Raising a lower bound with T1 and T2 operators, a few at a time: one C–C π bond and one C–H σ bond of cis-hex-3-ene-1,5-diyne with its C6–H10 bond stretched to 2.55 Å

cis-hex-3-ene-1,5-diyne (C₆H₄, SMILES C#C/C=C\C#C, with its heavy atoms numbered from the left), with its C6–H10 bond stretched from 1.05 to 2.55 Å. Bond lengths in Å: C5–C6 1.20. We keep 4 electrons in 4 atom-centred combinations of RHF/6-31G orbitals, and freeze the other 36. They are 1 = sp(C6→H10), 2 = s(H10), 3 = p(C5), 4 = p(C6).

Let a_p and b_p remove an up and a down electron from orbital p, and E_pq = a_p†a_q + b_p†b_q. Then H = Σ h_pq E_pq + ½ Σ (pq|rs) (E_pq E_rs − δ_qr E_ps) is defined by these rounded integrals, with h_pq = h_qp and (pq|rs) = (qp|rs) = (rs|pq). Any others are set to zero. That can drop small repulsion integrals, apart from their mean field, which we add to h. With that and the rounding, this H is only a model of the active space. Energies are in millihartree.
h11 = −1641, h22 = −1086, h33 = −1145, h44 = −1427, h12 = −33, h34 = −179
(11|11) = 658, (11|22) = 261, (11|33) = 290, (11|44) = 548, (22|22) = 641, (22|33) = 142, (22|44) = 208, (33|33) = 629, (33|44) = 349, (44|44) = 613
(12|12) = 5, (13|13) = 4, (14|14) = 70, (34|34) = 6
(11|12) = −12, (11|34) = −17, (22|12) = −16, (22|34) = −3, (33|12) = −7, (33|34) = −11, (44|12) = −13, (44|34) = −10
(13|14) = −9

E₀ is the lowest energy of this finite-basis H for N↑ = 2 up and N↓ = 2 down electrons. Write u_p = a_p†a_p and d_p = b_p†b_p for the occupations. ⟨H⟩ is linear in the moments, the expectation values of normal-ordered products, which make up the reduced density matrices (RDMs). As H is real, we can take the state to be real, so that a product and its adjoint have the same moment. We also average every state over exchanging up and down, so that ⟨d1⟩ = ⟨u1⟩ and so on. Minimizing ⟨H⟩ over all values of the moments that meet a chosen set of necessary conditions is a semidefinite program, and gives a lower bound (the variational 2-RDM method, or bootstrap).

The N-representability conditions that we impose are:
- Sum rules: ⟨(N↑ − 2)X⟩ = ⟨(N↓ − 2)X⟩ = 0, where X is 1, a_p†a_q or b_p†b_q.
- The square O†O has ⟨O†O⟩ ≥ 0 for every real combination O of the operators in a chosen basis, so that their moment matrix ⟨A†B⟩ is positive semidefinite. It has a block for each way of changing N↑ and N↓, up to exchanging them: a†a (with b†b and 1), a†b, aa, ba, a†a†, a†b†, a and a†. Complete blocks give the P (pair), Q (hole pair) and G (particle–hole) conditions.

For a cubic operator O, the three-body terms cancel in the anticommutator {O†, O} = O†O + OO†, which we take as its square. So ⟨{O†, O}⟩ ≥ 0 is one more condition on the same moments (Erdahl). Cubic operators in the basis get blocks of their own, with entries ⟨{A†, B}⟩. The blocks are a†aa (with b†ba) and b†aa, which if complete give the T2 condition, and aaa and baa, which give T1.

This H is small enough to diagonalize, so we do that first. To make a trial state, we take the main kets of the exact lowest state, and optimize and round their amplitudes. This trial state, which we don't normalize, gives an upper bound. In its kets, pq creates the singlet pair a_p†b_q† + a_q†b_p†, and pp creates a_p†b_p†.
ψ = 100|12 34⟩ + 67|12 44⟩ + 66|12 33⟩ + 38|11 34⟩ + 32|11 33⟩ + 24|11 44⟩ + 23|22 34⟩ + 20|22 44⟩ + 15|14 23⟩ + 14|22 33⟩ − 2|33 44⟩
Its energy is U ≈ −3872.826, and its correlation energy, counted from the determinant of its most occupied natural orbitals, is 125. The orbitals hold 1.05, 0.95, 1.00 and 1.00 electrons. By the gap we mean U minus the lower bound, and by a gain or loss a rise or fall of the lower bound. We also use E₀ to judge our progress and decide when to stop.

We start with every linear and quadratic operator in the basis. The bound is then −3876.90.

At each step we look for single operators or small groups that would rule out the current minimizer, and shortlist them, mainly by cheap estimates that use ψ. We try each candidate by solving again, and keep the one that raises the bound most per operator. Those that we show or work through are picked afterwards: the winner, and a sample that favours large gains and violations. Choices are made before rounding, and ties or very near ties are broken arbitrarily. Gains, losses and computed bounds follow from the rounded gaps, so a very small gain or loss shows as zero. Moments, matrix entries, weights and other diagnostics are each rounded from unrounded values, so they can disagree in the last digits, or show as zero when small. Numbers are computed in floating point unless they are called proved. Proved bounds are rounded outwards, and the windows between them come from the printed numbers, as do percentages. By the minimizer we mean the optimal moments, taken near their analytic centre if they aren't unique.

The dual solution is a certificate: it writes ⟨H⟩ as the bound plus nonnegative terms, such as weighted squares. A term's slack is its value in ψ, so the slacks add up to the gap and show where the bound, or ψ, falls short. In a tight certificate, an operator's square can therefore have a large weight only if the operator nearly annihilates ψ. A certificate's split into squares isn't unique, so squares that we quote in different places can come from different splits. If a square averages to −v at the minimizer, forcing it up to zero should raise the bound by about kv²/2, where k is its stiffness. A new operator often gains more than that, since it allows other squares too. One extra solve gives the stiffness of every square: 1/k = gᵀ(∇²Φ)⁻¹g, where g is the gradient of that average with respect to the independent moments, and Φ = −μ Σ log det is the interior-point solver's barrier, summed over the blocks and scalar inequalities, at the central path's point with μ = gap/200.

Step 1. The gap is 4.07. We try 22 candidates, and show 9.
Terms with most slack, taking at most one from each block: the square of a1†a4 + b1†b4 + 0.63 a2†a3 + 0.63 b2†b3 + … with weight 28 has 1.2; the square of a1†b4† + a4†b1† + 0.68 a1†b3† + 0.68 a3†b1† + … with weight 17 has 0.33.
The off-diagonal moments that lower the minimizer's energy most, relative to ψ, are ⟨a1†b4†b1a4⟩ = −0.056 (−0.043 in ψ; coefficient 140 in ⟨H⟩, counting every term with this moment), ⟨a1†b1†b4a4⟩ = −0.007 (−0.001 in ψ; coefficient 140 in ⟨H⟩), ⟨a1†b1†b4a3⟩ = 0.008 (0.001 in ψ; coefficient −36 in ⟨H⟩) and ⟨d1a1†a2⟩ = 0.188 (0.183 in ψ; coefficient −48 in ⟨H⟩).
add | lowest eigenvector of the enlarged matrix | eigenvalue −v | eigenvector's square in ψ | k | kv²/2 | gain
b1†a2a1, b3†a3a2, b4†a4a2 | 0.7 b1†a2a1 + 0.6 b4†a4a2 + 0.4 b3†a3a2 | −0.0095 | 0.0013 | 16000 | 0.72 | 1.23
b1†a2a1, b4†a3a1, b4†a4a2 | b1†a2a1 + 0.3 b4†a4a2 − 0.1 b4†a3a1 | −0.0074 | 0.00080 | 58000 | 1.6 | 1.21
b1†a2a1, b4†a4a2 | b1†a2a1 + 0.2 b4†a4a2 | −0.0054 | 0.0014 | 60000 | 0.87 | 0.88
b3†a3a2, b4†a4a2 | 0.8 b4†a4a2 + 0.6 b3†a3a2 | −0.0020 | 0.00041 | 170000 | 0.34 | 0.24
b2a2a1 | b2a2a1 | −0.0010 | 0.00007 | 410000 | 0.21 | 0.27
b4a3a1, b3a4a1, b1a4a3 | 0.7 b1a4a3 − 0.6 b4a3a1 + 0.4 b3a4a1 | −0.0095 | 0.0013 | 16000 | 0.72 | 1.23
b4a3a1, b4a4a2, b1a4a3 | b1a4a3 − 0.3 b4a3a1 + 0.1 b4a4a2 | −0.0074 | 0.00080 | 58000 | 1.6 | 1.21
b4a3a1, b1a4a3 | b1a4a3 − 0.2 b4a3a1 | −0.0054 | 0.0014 | 60000 | 0.87 | 0.88
b3a4a3 | b3a4a3 | −0.00067 | 0.000068 | 320000 | 0.07 | 0.08
We keep b1†a2a1 and b4†a4a2. To see why b1†a2a1 and b4†a4a2 go together, note that b1†a2a1|14 23⟩ = −b4†a4a2|12 34⟩. These kets have amplitudes 15 and 100 in ψ, so they cancel in b1†a2a1 + 0.15 b4†a4a2. Its square averages to 0.00093 in ψ, against 0.0077 for b1†a2a1 alone. The new certificate has b4†a4a2 in the square of b1†a2a1 + 0.18 b4†a4a2, with weight 225, and its cross terms with b4†a4a2 supply 82 of the coefficient 140 of ⟨a1†b4†b1a4⟩ in ⟨H⟩.

Step 2. The gap is 3.19. We try 22 candidates, and show 9.
(a) The minimizer has ⟨u1d3⟩ = 0.302 (0.290 in ψ) and ⟨a3†a4⟩ = 0.462 (0.468 in ψ; coefficient −716 in ⟨H⟩). For A = b3†a2a1 and B = b4†a2a1,
⟨{A†, A}⟩ = ⟨u3⟩ + ⟨u1u2⟩ − ⟨u1d3⟩ − ⟨u2d3⟩ = 0.000
⟨{A†, B}⟩ = ⟨a3†a4⟩ − ⟨d1a3†a4⟩ − ⟨d2a3†a4⟩ = −0.0054, ⟨{B†, B}⟩ = ⟨u4⟩ + ⟨u1u2⟩ − ⟨u1d4⟩ − ⟨u2d4⟩ = 0.002
So O = A + 0.8B has ⟨{O†, O}⟩ = −0.0074, against 0.00011 in ψ.
Adding b3†a2a1 and b4†a2a1 would give the enlarged matrix the lowest eigenvalue −0.0047, whose eigenvector's square has stiffness 98000, which suggests a gain of 1.1. They gain 0.79, and separately they gain 0.01 and 0.00.
(b) The minimizer has ⟨u1⟩ = 0.532 (0.524 in ψ) and ⟨d1a1†a2⟩ = 0.192 (0.183 in ψ; coefficient −48 in ⟨H⟩). For A = b2a2a1 and B = b1a2a1,
⟨{A†, A}⟩ = 1 − ⟨u1⟩ − 2⟨u2⟩ + ⟨u1u2⟩ + ⟨u1d2⟩ + ⟨u2d2⟩ = −0.001
⟨{A†, B}⟩ = −⟨a1†a2⟩ + ⟨d1a1†a2⟩ + ⟨d2a1†a2⟩ = 0.0069, ⟨{B†, B}⟩ = 1 − 2⟨u1⟩ − ⟨u2⟩ + ⟨u1u2⟩ + ⟨u1d1⟩ + ⟨u1d2⟩ = 0.003
So O = A − 0.8B has ⟨{O†, O}⟩ = −0.010, against 0.0001 in ψ.
Adding b1a2a1 and b2a2a1 would give eigenvalue −0.0063 and stiffness 43000, so we expect 0.85. They gain 0.99, and separately they gain 0.00 and 0.26.
Gains from other candidates: b2†a2a1 → 0.40; b2†a4a3 → 0.29; b3†a3a2 → 0.35; b4†a3a1 → 0.33; b2a2a1 → 0.26; b4a3a1, b3a4a1 and b4a4a2 → 0.45; b3a4a3 and b4a4a3 → 0.79.
We keep b1a2a1 and b2a2a1.

Step 3. The gap is 2.198. We try 26 candidates, and show 7.
Off the diagonal, the energy is lowered most by ⟨a1†b4†b1a4⟩ = −0.048 (−0.043 in ψ; coefficient 140 in ⟨H⟩), ⟨a1†a2⟩ = 0.299 (0.294 in ψ; coefficient −132 in ⟨H⟩), ⟨a1†b1†b4a4⟩ = −0.006 (−0.001 in ψ; coefficient 140 in ⟨H⟩) and ⟨a1†b1†b4a3⟩ = 0.008 (0.001 in ψ; coefficient −36 in ⟨H⟩).
The minimizer has ⟨u4d4⟩ = 0.164 (0.170 in ψ) and ⟨a1†a2†a4a3⟩ = 0.004 (0.001 in ψ; coefficient 0 in ⟨H⟩). For A = b4a4a3 and B = b4a2a1,
⟨{A†, A}⟩ = 1 − ⟨u3⟩ − 2⟨u4⟩ + ⟨u3u4⟩ + ⟨u3d4⟩ + ⟨u4d4⟩ = 0.0001
⟨{A†, B}⟩ = ⟨a1†a2†a4a3⟩ = 0.0043, ⟨{B†, B}⟩ = 1 − ⟨u1⟩ − ⟨u2⟩ − ⟨u4⟩ + ⟨u1u2⟩ + ⟨u1d4⟩ + ⟨u2d4⟩ = 0.008
So O = A − 0.4B has ⟨{O†, O}⟩ = −0.0021, against 0.00089 in ψ.
Adding b4a2a1 and b4a4a3 would give eigenvalue −0.0017 and stiffness 57000, so we expect 0.082. They gain 0.087, though neither helps alone.
Other candidates:
add | eigenvector | −v | in ψ | k | kv²/2 | gain
b1†a4a3 | 0.8 b1†a4a3 − 0.6 b1†a2a1 − 0.06 b4†a4a2 | −0.0019 | 0.00049 | 37000 | 0.067 | 0.086
b3†a4a1, b3†a3a2, b4†a3a1 | 0.6 b4†a4a2 + 0.6 b1†a2a1 + 0.4 b3†a3a2 − 0.3 b4†a3a1 + … | −0.0066 | 0.00029 | 8200 | 0.18 | 1.019
b3†a3a2 | 0.6 b4†a4a2 + 0.6 b1†a2a1 + 0.5 b3†a3a2 | −0.0043 | 0.0011 | 6000 | 0.055 | 0.201
b4†a3a1 | b1†a2a1 + 0.2 b4†a4a2 − 0.1 b4†a3a1 | −0.0016 | 0.00044 | 190000 | 0.24 | 0.331
b3a3a2 | 0.9 b2a2a1 + 0.3 b1a2a1 − 0.09 b3a3a2 | −0.0012 | 0.00087 | 42000 | 0.030 | 0.059
b2a4a3 | 0.9 b2a2a1 − 0.4 b2a4a3 + … | −0.0018 | 0.00082 | 78000 | 0.13 | 0.134
We keep b3†a4a1, b3†a3a2 and b4†a3a1. Note that (b4†a4a2)†|12 34⟩ = −(b3†a3a2)†|12 34⟩ and (b4†a4a2)†|14 23⟩ = (b3†a3a2)†|12 34⟩. In ψ, |12 34⟩ and |14 23⟩ have amplitudes 100 and 15, so they cancel in the adjoint of b4†a4a2 + 0.85 b3†a3a2. Its square averages to 0.0008 in ψ, against 0.28 for b4†a4a2 alone. The new certificate has b3†a3a2 in the square of b4†a4a2 + 0.81 b3†a3a2 − 0.14 b4†a3a1 + 0.012 b1†a2a1 + …, with weight 143, and its cross terms with b3†a3a2 supply 2.7 of the coefficient 8 of ⟨a1†b3†b1a3⟩ in ⟨H⟩.

Step 4. The gap is 1.179. We try 23 candidates, and show 9.
(a) The minimizer has ⟨u1⟩ = 0.5265 (0.5241 in ψ) and ⟨u1d2⟩ = 0.4420 (0.4439 in ψ). For A = b2a2a1 and B = b3a4a2,
⟨{A†, A}⟩ = 1 − ⟨u1⟩ − 2⟨u2⟩ + ⟨u1u2⟩ + ⟨u1d2⟩ + ⟨u2d2⟩ = 0.0001
⟨{A†, B}⟩ = −⟨a1†b2†b3a4⟩ = −0.017, ⟨{B†, B}⟩ = 1 − ⟨u2⟩ − ⟨u3⟩ − ⟨u4⟩ + ⟨u2u4⟩ + ⟨u2d3⟩ + ⟨u3d4⟩ = 0.28
So O = A + 0.06B has ⟨{O†, O}⟩ = −0.00093, against 0.00073 in ψ.
Adding b3a4a2 would give eigenvalue −0.00094 and stiffness 130000, so we expect 0.057. It gains 0.122.
(b) The minimizer has ⟨a1†b2†b3a3⟩ = −0.0051 (−0.0023 in ψ; coefficient 0 in ⟨H⟩) and ⟨u2d4⟩ = 0.2677 (0.2663 in ψ). For A = b2†a4a3, B = b3†a4a1 and C = b4†a3a1,
⟨{A†, A}⟩ = ⟨u2⟩ − ⟨u2d3⟩ − ⟨u2d4⟩ + ⟨u3u4⟩ = 0.0001
⟨{A†, B}⟩ = −⟨a1†b2†b3a3⟩ = 0.0051, ⟨{B†, B}⟩ = ⟨u3⟩ + ⟨u1u4⟩ − ⟨u1d3⟩ − ⟨u3d4⟩ = 0.1594
⟨{A†, C}⟩ = ⟨a1†b2†b4a4⟩ = −0.0036, ⟨{B†, C}⟩ = −⟨a3†b3†b4a4⟩ = −0.1662, ⟨{C†, C}⟩ = ⟨u4⟩ + ⟨u1u3⟩ − ⟨u1d4⟩ − ⟨u3d4⟩ = 0.1766
So O = A − 0.4B − 0.37C has ⟨{O†, O}⟩ = −0.00083, against 0.00019 in ψ.
Adding b2†a4a3 would give eigenvalue −0.0011 and stiffness 58000, so we expect 0.035. It gains 0.143.
Gains from other candidates: b1†a4a3 → 0.025; b2†a2a1 → 0.012; b2†a4a2, b3†a2a1 and b4†a2a1 → 0.303; b3†a4a2 and b4†a3a2 → 0.089; b4†a3a2 → 0.008; b2a3a1, b3a4a3 and b4a4a3 → 0.303; b4a3a2 → 0.109.
We keep b2†a4a3, which takes two electrons from p(C5) and p(C6) and puts one into s(H10). The new certificate has b2†a4a3 in the square of b2†a4a3 − 0.83 b1†a2a1 − 0.52 b4†a4a2 − 0.28 b3†a3a2 + …, with weight 240.

Step 5. The gap is 1.036. We try 22 candidates, and show 8.
Terms with most slack: the square of a1†b1† − 0.47 a2†b2† + 0.22 a4†b4† + 0.09 a3†b4† + … with weight 225 has 0.19; the square of u1 + d1 + 0.98 u4 − 1.82 + … with weight 94 has 0.15.
Off the diagonal, the energy is lowered most by ⟨a1†b1†b4a4⟩ = −0.005 (−0.001 in ψ; coefficient 140 in ⟨H⟩), ⟨a1†b4†b1a4⟩ = −0.0466 (−0.0434 in ψ; coefficient 140 in ⟨H⟩) and ⟨a1†a2⟩ = 0.2963 (0.2940 in ψ; coefficient −132 in ⟨H⟩).
The minimizer has ⟨u2d4⟩ = 0.2678 (0.2663 in ψ) and ⟨a1†a2†a4a3⟩ = 0.0021 (0.0005 in ψ; coefficient 0 in ⟨H⟩). For A = b2†a4a3, B = b2†a2a1 and C = b3†a4a1,
⟨{A†, A}⟩ = ⟨u2⟩ − ⟨u2d3⟩ − ⟨u2d4⟩ + ⟨u3u4⟩ = 0.00033
⟨{A†, B}⟩ = ⟨a1†a2†a4a3⟩ = 0.00213, ⟨{B†, B}⟩ = ⟨u2⟩ + ⟨u1u2⟩ − ⟨u1d2⟩ − ⟨u2d2⟩ = 0.0096
⟨{A†, C}⟩ = −⟨a1†b2†b3a3⟩ = 0.0037, ⟨{B†, C}⟩ = −⟨a2†b3†b2a4⟩ = 0.001, ⟨{C†, C}⟩ = ⟨u3⟩ + ⟨u1u4⟩ − ⟨u1d3⟩ − ⟨u3d4⟩ = 0.16
So O = A − 0.2B − 0.02C has ⟨{O†, O}⟩ = −0.00021, against 0.00015 in ψ.
Adding b2†a2a1 would give eigenvalue −0.00027 and stiffness 19000, so we expect 0.001. It gains 0.001.
Other candidates:
add | eigenvector | −v | in ψ | k | kv²/2 | gain
b1†a4a3 | 0.7 b1†a4a3 + 0.5 b4†a4a2 − 0.4 b2†a4a3 + 0.3 b3†a3a2 + … | −0.0011 | 0.00059 | 4900 | 0.003 | 0.055
b3†a3a1 | 0.8 b2†a4a3 − 0.3 b4†a3a1 − 0.3 b3†a4a1 − 0.06 b3†a3a1 + … | −0.00074 | 0.00057 | 170000 | 0.047 | 0.068
b3†a4a2, b4†a4a1, b4†a3a2 | 0.5 b3†a4a2 − 0.5 b1†a2a1 + 0.5 b4†a3a2 − 0.3 b4†a4a2 + … | −0.0040 | 0.00031 | 9000 | 0.072 | 0.220
b3†a4a2, b4†a3a2 | 0.6 b1†a2a1 − 0.5 b4†a3a2 − 0.5 b3†a4a2 + 0.4 b4†a4a2 + … | −0.0033 | 0.00026 | 8200 | 0.045 | 0.071
b4†a4a1 | 0.8 b2†a4a3 − 0.3 b4†a3a1 − 0.3 b3†a4a1 + 0.04 b4†a4a1 + … | −0.00060 | 0.00046 | 220000 | 0.040 | 0.045
b4†a3a2 | 0.7 b2†a4a3 − 0.5 b4†a3a1 − 0.5 b3†a4a1 + 0.03 b4†a3a2 + … | −0.00012 | 0.00015 | 1400000 | 0.010 | 0.019
b3a4a3, b4a4a3 | 0.8 b3a4a3 + 0.6 b4a4a3 | −0.0010 | 0.00007 | 180000 | 0.090 | 0.146
We keep b3†a4a2, b4†a4a1 and b4†a3a2.

Step 6. The gap is 0.816. We try 22 candidates, and show 8.
Slack in each block or other part of the certificate, leaving out any that rounds to zero: a†a 0.32, a†b 0.07, ba 0.05, a†b† 0.24, b†aa 0.14.
For A = b2a2a1 and B = b3a4a2,
⟨{A†, A}⟩ = 1 − ⟨u1⟩ − 2⟨u2⟩ + ⟨u1u2⟩ + ⟨u1d2⟩ + ⟨u2d2⟩ = 0.00017
⟨{A†, B}⟩ = −⟨a1†b2†b3a4⟩ = −0.0100, ⟨{B†, B}⟩ = 1 − ⟨u2⟩ − ⟨u3⟩ − ⟨u4⟩ + ⟨u2u4⟩ + ⟨u2d3⟩ + ⟨u3d4⟩ = 0.28
So O = A + 0.04B has ⟨{O†, O}⟩ = −0.00018, against 0.00028 in ψ.
Adding b3a4a2 would give eigenvalue −0.00025 and stiffness 780000, so we expect 0.024. It gains 0.034.
Other candidates:
add | eigenvector | −v | in ψ | k | kv²/2 | gain
b3†b1a1, b3†b2a2, b4†b2a2 | 0.7 b3†b1a1 − 0.7 b3†b2a2 + 0.4 b4†b2a2 | −0.00093 | 0.0012 | 69000 | 0.030 | 0.029
b1†a4a3 | 0.7 b1†a4a3 + 0.5 b4†a4a2 + 0.4 b3†a3a2 − 0.2 b1†a2a1 + … | −0.0034 | 0.00010 | 7100 | 0.041 | 0.059
b2†a2a1 | 0.7 b2†a4a3 − 0.6 b2†a2a1 − 0.2 b1†a2a1 − 0.1 b3†a4a1 + … | −0.0011 | 0.00002 | 6200 | 0.004 | 0.041
b3†a3a1 | 0.7 b2†a4a3 − 0.5 b3†a3a1 − 0.4 b4†a4a1 + 0.1 b4†a3a1 + … | −0.0034 | 0.00010 | 8600 | 0.050 | 0.143
b4a3a2, b3a4a2 | 0.7 b2a2a1 + 0.5 b3a4a2 − 0.4 b4a3a2 + … | −0.0030 | 0.00033 | 8200 | 0.037 | 0.043
b2a4a3 | 0.9 b2a2a1 − 0.3 b1a2a1 − 0.2 b2a4a3 | −0.00047 | 0.00025 | 30000 | 0.003 | 0.022
b3a4a3, b4a4a3 | 0.8 b3a4a3 + 0.5 b4a4a3 | −0.00078 | 0.000068 | 280000 | 0.085 | 0.159
We keep b3†a3a1, which takes two electrons from sp(C6→H10) and p(C5) and puts one into p(C5). Note that b3†a3a1|12 34⟩ = −b4†a4a1|12 34⟩ and b3†a3a1|14 23⟩ = b4†a4a1|12 34⟩. In ψ, |12 34⟩ and |14 23⟩ have amplitudes 100 and 15, so they cancel in b3†a3a1 + 0.85 b4†a4a1. Its square averages to 0.0008 in ψ, against 0.28 for b3†a3a1 alone. The new certificate has b3†a3a1 in the square of b4†a3a1 + 0.93 b3†a4a1 − 0.82 b3†a3a1 − 0.67 b4†a4a1 + …, with weight 95, and its cross terms with b3†a3a1 supply −156 of the coefficient −716 of ⟨a3†a4⟩ in ⟨H⟩.

Step 7. The gap is 0.673. We try 19 candidates.
Terms with most slack: the square of u1 + d1 + 0.67 u4 − 1.99 + … with weight 237 has 0.20; the square of a1†b1† − 0.39 a3†b3† − 0.18 a2†b2† − 0.11 a3†b4† + … with weight 162 has 0.08.
As a check, we then solve for each operator not yet in block b†aa, with these gains: b1†a3a1 → 0.000; b1†a4a1 → 0.000; b1†a3a2 → 0.000; b1†a4a2 → 0.000; b1†a4a3 → 0.045; b2†a2a1 → 0.042; b2†a3a1 → 0.000; b2†a4a1 → 0.000; b2†a3a2 → 0.000; b2†a4a2 → 0.000; b3†a2a1 → 0.013; b3†a4a3 → 0.000; b4†a2a1 → 0.000; b4†a4a3 → 0.000.
And for each not yet in block baa: b3a2a1 → 0.000; b4a2a1 → 0.000; b1a3a1 → 0.000; b2a3a1 → 0.000; b3a3a1 → 0.002; b4a3a1 → 0.011; b1a4a1 → 0.000; b2a4a1 → 0.000; b3a4a1 → 0.011; b4a4a1 → 0.000; b1a3a2 → 0.000; b2a3a2 → 0.000; b3a3a2 → 0.000; b4a3a2 → 0.026; b1a4a2 → 0.000; b2a4a2 → 0.000; b3a4a2 → 0.025; b4a4a2 → 0.000; b1a4a3 → 0.000; b2a4a3 → 0.000; b3a4a3 → 0.013; b4a4a3 → 0.000.
The best of these is also the best of our candidates. We keep b1†a4a3, which takes two electrons from p(C5) and p(C6) and puts one into sp(C6→H10). The new certificate has b1†a4a3 in the square of b2†a4a3 − 0.29 b1†a4a3 − 0.09 b3†a4a1 − 0.08 b4†a3a1 + …, with weight 272.

Step 8. The gap is 0.628. We try 9 candidates, and show 7.
(a) The minimizer has ⟨u3d3⟩ = 0.1683 (0.1692 in ψ). For A = b3a4a3,
⟨{A†, A}⟩ = 1 − 2⟨u3⟩ − ⟨u4⟩ + ⟨u3u4⟩ + ⟨u3d3⟩ + ⟨u3d4⟩ = −0.00010
So O = A has ⟨{O†, O}⟩ = −0.00010, against 0.000068 in ψ.
Adding b3a4a3 would give eigenvalue −0.00010 and stiffness 2400000, so we expect 0.012. It gains 0.014.
(b) The minimizer has ⟨u1d3⟩ = 0.294 (0.290 in ψ). For A = b3†a2a1,
⟨{A†, A}⟩ = ⟨u3⟩ + ⟨u1u2⟩ − ⟨u1d3⟩ − ⟨u2d3⟩ = −0.00010
So O = A has ⟨{O†, O}⟩ = −0.00010, against 0.000068 in ψ.
Adding b3†a2a1 would give eigenvalue −0.00010 and stiffness 2400000, so we expect 0.012. It gains 0.014.
(c) The minimizer has ⟨u1d3⟩ = 0.294 (0.290 in ψ) and ⟨a1†b1†b2a2⟩ = 0.0468 (0.0456 in ψ; coefficient 10 in ⟨H⟩). For A = b2†a3a1, B = b1†a3a2, C = b1†a4a2 and D = b1†a4a1,
⟨{A†, A}⟩ = ⟨u2⟩ + ⟨u1u3⟩ − ⟨u1d2⟩ − ⟨u2d3⟩ = 0.0607
⟨{A†, B}⟩ = −⟨a1†b1†b2a2⟩ = −0.0468, ⟨{B†, B}⟩ = ⟨u1⟩ − ⟨u1d2⟩ − ⟨u1d3⟩ + ⟨u2u3⟩ = 0.0449
⟨{A†, C}⟩ = 0, ⟨{B†, C}⟩ = −⟨d1a3†a4⟩ + ⟨u2a3†a4⟩ = −0.0248, ⟨{C†, C}⟩ = ⟨u1⟩ − ⟨u1d2⟩ − ⟨u1d4⟩ + ⟨u2u4⟩ = 0.061
⟨{A†, D}⟩ = −⟨a1†b3†b4a2⟩ = −0.1625, ⟨{B†, D}⟩ = ⟨a1†a4†a3a2⟩ = 0.1272, ⟨{C†, D}⟩ = −⟨d1a1†a2⟩ + ⟨u4a1†a2⟩ = −0.038, ⟨{D†, D}⟩ = ⟨u1⟩ + ⟨u1u4⟩ − ⟨u1d1⟩ − ⟨u1d4⟩ = 0.49
So O = A + 0.8B + 0.4C + 0.15D has ⟨{O†, O}⟩ = −0.0033, against 0.00060 in ψ.
Adding b1†a4a1, b1†a3a2, b1†a4a2 and b2†a3a1 would give eigenvalue −0.0017 and stiffness 110000, so we expect 0.16. They gain 0.148.
Gains from other candidates: b1†a3a2, b1†a4a2 and b2†a3a1 → 0.018; b2†a2a1 → 0.016; b1a3a1, b1a4a1, b1a3a2 and b2a4a2 → 0.148; b1a3a1, b1a4a1 and b2a4a2 → 0.018.
We keep b1†a4a1, b1†a3a2, b1†a4a2 and b2†a3a1. Note that b2†a3a1|11 33⟩ = −b1†a4a1|12 34⟩. These kets have amplitudes 32 and 100 in ψ, so they cancel in b2†a3a1 + 0.32 b1†a4a1. Its square averages to 0.0072 in ψ, against 0.058 for b2†a3a1 alone. The new certificate has b1†a4a1 in the square of b2†a3a1 + 0.74 b1†a3a2 + 0.38 b1†a4a2 + 0.16 b1†a4a1, with weight 96, and its cross terms with b1†a4a1 supply −11 of the coefficient −48 of ⟨d1a1†a2⟩ in ⟨H⟩.

Step 9. The gap is 0.480. We try 13 candidates, and show 7.
Slack by part: a†a 0.185, a†b 0.028, ba 0.076, a†b† 0.085, b†aa 0.106.
Terms with most slack: the square of u1 + d1 + 0.53 u4 − 1.58 + … with weight 192 has 0.12; the square of a1†b4† + a4†b1† + 0.9 a2†b3† + 0.9 a3†b2† + … with weight 2.4 has 0.05.
The minimizer has ⟨u1d3⟩ = 0.2936 (0.2903 in ψ) and ⟨u1u3⟩ = 0.2378 (0.2392 in ψ). For A = b2†a3a1, B = b1†a3a2, C = b1†a3a1 and D = b1†a4a1,
⟨{A†, A}⟩ = ⟨u2⟩ + ⟨u1u3⟩ − ⟨u1d2⟩ − ⟨u2d3⟩ = 0.05955
⟨{A†, B}⟩ = −⟨a1†b1†b2a2⟩ = −0.04634, ⟨{B†, B}⟩ = ⟨u1⟩ − ⟨u1d2⟩ − ⟨u1d3⟩ + ⟨u2u3⟩ = 0.0461
⟨{A†, C}⟩ = ⟨a1†a2⟩ − ⟨d1a1†a2⟩ − ⟨d3a1†a2⟩ = −0.0347, ⟨{B†, C}⟩ = −⟨d1a1†a2⟩ + ⟨u3a1†a2⟩ = −0.0345, ⟨{C†, C}⟩ = ⟨u1⟩ + ⟨u1u3⟩ − ⟨u1d1⟩ − ⟨u1d3⟩ = 0.391
⟨{A†, D}⟩ = −⟨a1†b3†b4a2⟩ = −0.1594, ⟨{B†, D}⟩ = ⟨a1†a4†a3a2⟩ = 0.1293, ⟨{C†, D}⟩ = ⟨u1a3†a4⟩ − ⟨d1a3†a4⟩ = 0.000, ⟨{D†, D}⟩ = ⟨u1⟩ + ⟨u1u4⟩ − ⟨u1d1⟩ − ⟨u1d4⟩ = 0.495
So O = A + 0.8B + 0.16C + 0.1D has ⟨{O†, O}⟩ = −0.0013, against 0.00005 in ψ.
Adding b1†a3a1 would give eigenvalue −0.00090 and stiffness 280000, so we expect 0.11. It gains 0.164.
Other candidates:
add | eigenvector | −v | in ψ | k | kv²/2 | gain
b2†a4a1 | 0.6 b1†a4a2 + 0.5 b2†a3a1 + 0.5 b2†a4a1 + 0.4 b1†a3a2 + … | −0.00073 | 0.000089 | 360000 | 0.10 | 0.166
b2†a3a2 | 0.8 b2†a3a1 + 0.6 b1†a3a2 − 0.1 b2†a3a2 + 0.09 b1†a4a1 + … | −0.00082 | 0.00010 | 460000 | 0.15 | 0.179
b3†a2a1 | b3†a2a1 + 0.2 b2†a3a1 + 0.05 b1†a4a1 + 0.05 b1†a3a2 + … | −0.00019 | 0.000090 | 1700000 | 0.031 | 0.031
b4†a2a1 | 0.7 b2†a3a1 + 0.5 b1†a3a2 − 0.4 b4†a2a1 + 0.2 b1†a4a2 + … | −0.000081 | 0.00022 | 2100000 | 0.007 | 0.010
b4†a4a3 | 0.8 b2†a3a1 + 0.6 b1†a3a2 + 0.2 b1†a4a2 − 0.2 b4†a4a3 + … | −0.00021 | 0.000043 | 370000 | 0.008 | 0.020
b1a4a1, b1a4a2, b2a4a2 | 0.7 b1a4a1 − 0.7 b2a4a2 − 0.1 b1a4a2 | −0.000070 | 0.00057 | 720000 | 0.002 | 0.003
We keep b2†a3a2, which takes two electrons from s(H10) and p(C5) and puts one into s(H10). The new certificate has b2†a3a2 in the square of b2†a3a1 + 0.79 b1†a3a2 + 0.12 b1†a4a1 − 0.1 b2†a3a2 + …, with weight 203, and its cross terms with b2†a3a2 supply −32 of the coefficient −132 of ⟨a1†a2⟩ in ⟨H⟩.

Step 10. The gap is 0.301. We try 15 candidates, and show 9.
Slack by part: a†a 0.094, a†b 0.028, ba 0.054, a†b† 0.073, b†aa 0.052.
(a) The minimizer has ⟨u2d4⟩ = 0.2689 (0.2663 in ψ) and ⟨u2u4⟩ = 0.2133 (0.2153 in ψ). For A = b2†a4a2, B = b1†a4a1 and C = b1†a3a2,
⟨{A†, A}⟩ = ⟨u2⟩ + ⟨u2u4⟩ − ⟨u2d2⟩ − ⟨u2d4⟩ = 0.3915
⟨{A†, B}⟩ = −⟨a1†b2†b1a2⟩ = −0.4404, ⟨{B†, B}⟩ = ⟨u1⟩ + ⟨u1u4⟩ − ⟨u1d1⟩ − ⟨u1d4⟩ = 0.4948
⟨{A†, C}⟩ = −⟨a1†b4†b3a2⟩ = −0.1197, ⟨{B†, C}⟩ = ⟨a1†a4†a3a2⟩ = 0.1302, ⟨{C†, C}⟩ = ⟨u1⟩ − ⟨u1d2⟩ − ⟨u1d3⟩ + ⟨u2u3⟩ = 0.046
So O = A + 0.8B + 0.3C has ⟨{O†, O}⟩ = −0.0017, against 0.00087 in ψ.
Adding b2†a4a2 would give eigenvalue −0.0012 and stiffness 24000, so we expect 0.017. It gains 0.041.
(b) The minimizer has ⟨u2d3⟩ = 0.2111 (0.2133 in ψ) and ⟨u1u3⟩ = 0.2373 (0.2392 in ψ). For A = b2a3a1 and B = b1a3a2,
⟨{A†, A}⟩ = 1 − ⟨u1⟩ − ⟨u2⟩ − ⟨u3⟩ + ⟨u1u3⟩ + ⟨u1d2⟩ + ⟨u2d3⟩ = 0.39146
⟨{A†, B}⟩ = ⟨a1†b2†b1a2⟩ = 0.44036, ⟨{B†, B}⟩ = 1 − ⟨u1⟩ − ⟨u2⟩ − ⟨u3⟩ + ⟨u1d2⟩ + ⟨u1d3⟩ + ⟨u2u3⟩ = 0.49477
So O = A − 0.9B has ⟨{O†, O}⟩ = −0.00042, against 0.0024 in ψ.
Adding b2a3a1 and b1a3a2 would give eigenvalue −0.00026 and stiffness 24000, so we expect 0.001. They gain 0.001.
Gains from other candidates: b1†a3a1 → 0.013; b2†a2a1 → 0.023; b3†a2a1 → 0.005; b3†a4a3 → 0.026; b2a3a1, b1a4a1 and b1a3a2 → 0.008; b3a3a1, b3a4a2 and b2a4a3 → 0.015; b2a4a1, b2a3a2 and b1a4a2 → 0.009.
We keep b2†a4a2, which takes two electrons from s(H10) and p(C6) and puts one into s(H10).

Step 11. The gap is 0.260. We try 10 candidates, and show 6.
(a) The minimizer has ⟨u1d3⟩ = 0.2923 (0.2903 in ψ). For A = b3†a2a1, B = b2†a3a1 and C = b1†a4a1,
⟨{A†, A}⟩ = ⟨u3⟩ + ⟨u1u2⟩ − ⟨u1d3⟩ − ⟨u2d3⟩ = 0.000109
⟨{A†, B}⟩ = −⟨a2†b2†b3a3⟩ = 0.00184, ⟨{B†, B}⟩ = ⟨u2⟩ + ⟨u1u3⟩ − ⟨u1d2⟩ − ⟨u2d3⟩ = 0.059
⟨{A†, C}⟩ = −⟨a1†b2†b4a3⟩ = −0.00761, ⟨{B†, C}⟩ = −⟨a1†b3†b4a2⟩ = −0.157, ⟨{C†, C}⟩ = ⟨u1⟩ + ⟨u1u4⟩ − ⟨u1d1⟩ − ⟨u1d4⟩ = 0.493
So O = A + 0.06B + 0.036C has ⟨{O†, O}⟩ = −0.000045, against 0.000068 in ψ.
Adding b3†a2a1 would give eigenvalue −0.000083 and stiffness 1000000, so we expect 0.003. It gains 0.005.
(b) The minimizer has ⟨a2†b4†b2a4⟩ = 0.0537 (0.0511 in ψ; coefficient 0 in ⟨H⟩) and ⟨u2d3⟩ = 0.2120 (0.2133 in ψ). For A = b2a4a3, B = b4a3a2 and C = b3a4a2,
⟨{A†, A}⟩ = 1 − ⟨u2⟩ − ⟨u3⟩ − ⟨u4⟩ + ⟨u2d3⟩ + ⟨u2d4⟩ + ⟨u3u4⟩ = 0.0082
⟨{A†, B}⟩ = −⟨a2†b4†b2a4⟩ = −0.05372, ⟨{B†, B}⟩ = 1 − ⟨u2⟩ − ⟨u3⟩ − ⟨u4⟩ + ⟨u2u3⟩ + ⟨u2d4⟩ + ⟨u3d4⟩ = 0.3774
⟨{A†, C}⟩ = ⟨a2†b3†b2a3⟩ = −0.04491, ⟨{B†, C}⟩ = ⟨a3†b4†b3a4⟩ = 0.32346, ⟨{C†, C}⟩ = 1 − ⟨u2⟩ − ⟨u3⟩ − ⟨u4⟩ + ⟨u2u4⟩ + ⟨u2d3⟩ + ⟨u3d4⟩ = 0.2779
So O = A + 0.85B − 0.83C has ⟨{O†, O}⟩ = −0.00086, against 0.000024 in ψ.
Adding b4a3a2, b3a4a2 and b2a4a3 would give eigenvalue −0.00035 and stiffness 11000, so we expect 0.001. They gain 0.002, though none of them helps alone.
Gains from other candidates: b1†a3a1 → 0.023; b2†a2a1 → 0.008; b2†a4a1 → 0.017; b4†a4a3 → 0.000.
We keep b1†a3a1, which takes two electrons from sp(C6→H10) and p(C5) and puts one into sp(C6→H10). The new certificate has b1†a3a1 in the square of b2†a3a1 + 0.88 b1†a3a2 + 0.3 b1†a4a1 + 0.07 b1†a3a1 + …, with weight 198.

Step 12. The gap is 0.237. We try 12 candidates, and show 7.
Terms with most slack: the square of u4 + d4 − 0.92 u3 − 0.92 d3 + … with weight 60 has 0.045; the square of a1†b4† + a4†b1† + 0.94 a2†b3† + 0.94 a3†b2† + … with weight 1.4 has 0.031.
add | eigenvector | −v | in ψ | k | kv²/2 | gain
b2†a2a1 | 0.7 b2†a2a1 + 0.5 b4†a4a1 + 0.5 b3†a3a1 − 0.06 b4†a3a1 + … | −0.00035 | 0.000002 | 13000 | 0.001 | 0.003
b3†a2a1 | 0.9 b3†a2a1 + 0.3 b2†a3a1 + 0.2 b1†a3a2 + 0.1 b1†a4a1 + … | −0.000073 | 0.000058 | 1200000 | 0.003 | 0.005
b3†a4a3 | 0.7 b2†a3a1 + 0.6 b1†a3a2 − 0.4 b3†a4a3 − 0.09 b2†a4a2 + … | −0.000067 | 0.000024 | 1800000 | 0.004 | 0.008
b3a2a1, b1a3a1, b3a4a3 | b3a4a3 − 0.1 b3a2a1 + 0.011 b1a3a1 | −0.000060 | 0.000060 | 2400000 | 0.004 | 0.005
b3a2a1, b2a3a2, b3a4a3 | b3a4a3 − 0.1 b3a2a1 + 0.011 b2a3a2 | −0.000059 | 0.000057 | 2400000 | 0.004 | 0.005
b3a2a1, b3a4a3 | b3a4a3 − 0.1 b3a2a1 | −0.000053 | 0.000075 | 2300000 | 0.003 | 0.004
b4a3a2, b3a4a2, b2a4a3 | 0.6 b2a4a3 + 0.6 b4a3a2 − 0.5 b3a4a2 + 0.03 b1a2a1 + … | −0.00034 | 0.000005 | 13000 | 0.001 | 0.002
We keep b3†a4a3, which takes two electrons from p(C5) and p(C6) and puts one into p(C5).

With 21 operators added, the bound is −3873.055 and the gap is 0.229. We stop here, because little is left to gain in this way.

To judge what completing one block would gain, we can add up kv²/2 over the negative eigenvectors that it would have at the last minimizer:
block | lowest eigenvalue | Σ kv²/2 | gain
a†aa | −0.0015 | 0.55 | 0.165
b†aa | −0.00017 | 0.004 | 0.023
aaa | 0 | 0 | 0.000
baa | −0.00017 | 0.004 | 0.023
Completing every cubic block would leave a gap of 0.063.

To see which of the first 11 choices still matter, we take each out of the final basis in turn:
operators | gain when added | loss if removed now
b1†a2a1, b4†a4a2 | 0.88 | 1.732
b1a2a1, b2a2a1 | 0.99 | 0.000
b3†a4a1, b3†a3a2, b4†a3a1 | 1.019 | 0.599
b2†a4a3 | 0.143 | 0.156
b3†a4a2, b4†a4a1, b4†a3a2 | 0.220 | 0.250
b3†a3a1 | 0.143 | 0.142
b1†a4a3 | 0.045 | 0.041
b1†a4a1, b1†a3a2, b1†a4a2, b2†a3a1 | 0.148 | 0.399
b2†a3a2 | 0.179 | 0.016
b2†a4a2 | 0.041 | 0.022
b1†a3a1 | 0.023 | 0.018

The sum-of-squares certificate for the conditions that we chose, rounded to rational numbers and verified in exact arithmetic, proves E₀ ≥ −3873.056. These are some of its main squares:
weight | operator | slack
466 | b2†a4a3 − 0.25 b1†a4a3 + 0.18 b4†a4a2 + 0.14 b3†a3a2 + … | 0.025
298 | b1†a2a1 + 0.2 b4†a4a2 − 0.19 b4†a3a1 − 0.1 b3†a4a1 + … | 0.008
187 | b2†a3a1 + 0.95 b1†a3a2 − 0.26 b3†a4a3 + 0.18 b1†a4a1 + … | 0.008
78 | b4†a4a2 + 0.81 b3†a3a2 − 0.75 b3†a4a2 − 0.71 b4†a3a2 + … | 0.005
68 | b3†a3a1 + 0.82 b4†a4a1 − 0.82 b4†a3a1 − 0.8 b3†a4a1 + … | 0.001
10 | b3†a4a3 + 0.97 b1†a4a1 + 0.96 b2†a4a2 + 0.03 b1†a4a2 + … | <0.0001
Note that b2†a4a2|12 34⟩ = −b1†a4a1|12 34⟩ and b2†a4a2|14 23⟩ = b1†a4a1|12 34⟩. In ψ, |12 34⟩ and |14 23⟩ have amplitudes 100 and 15, so they cancel in b2†a4a2 + 0.85 b1†a4a1. Its square averages to 0.0034 in ψ, against 0.40 for b2†a4a2 alone.

With the trial state, we have proved −3873.056 ≤ E₀ ≤ −3872.826, a window of 0.230, or 0.18% of ψ's correlation energy. Our earlier diagonalization gave E₀ ≈ −3872.867, so the lower bound is off by 0.189 and the upper by 0.041.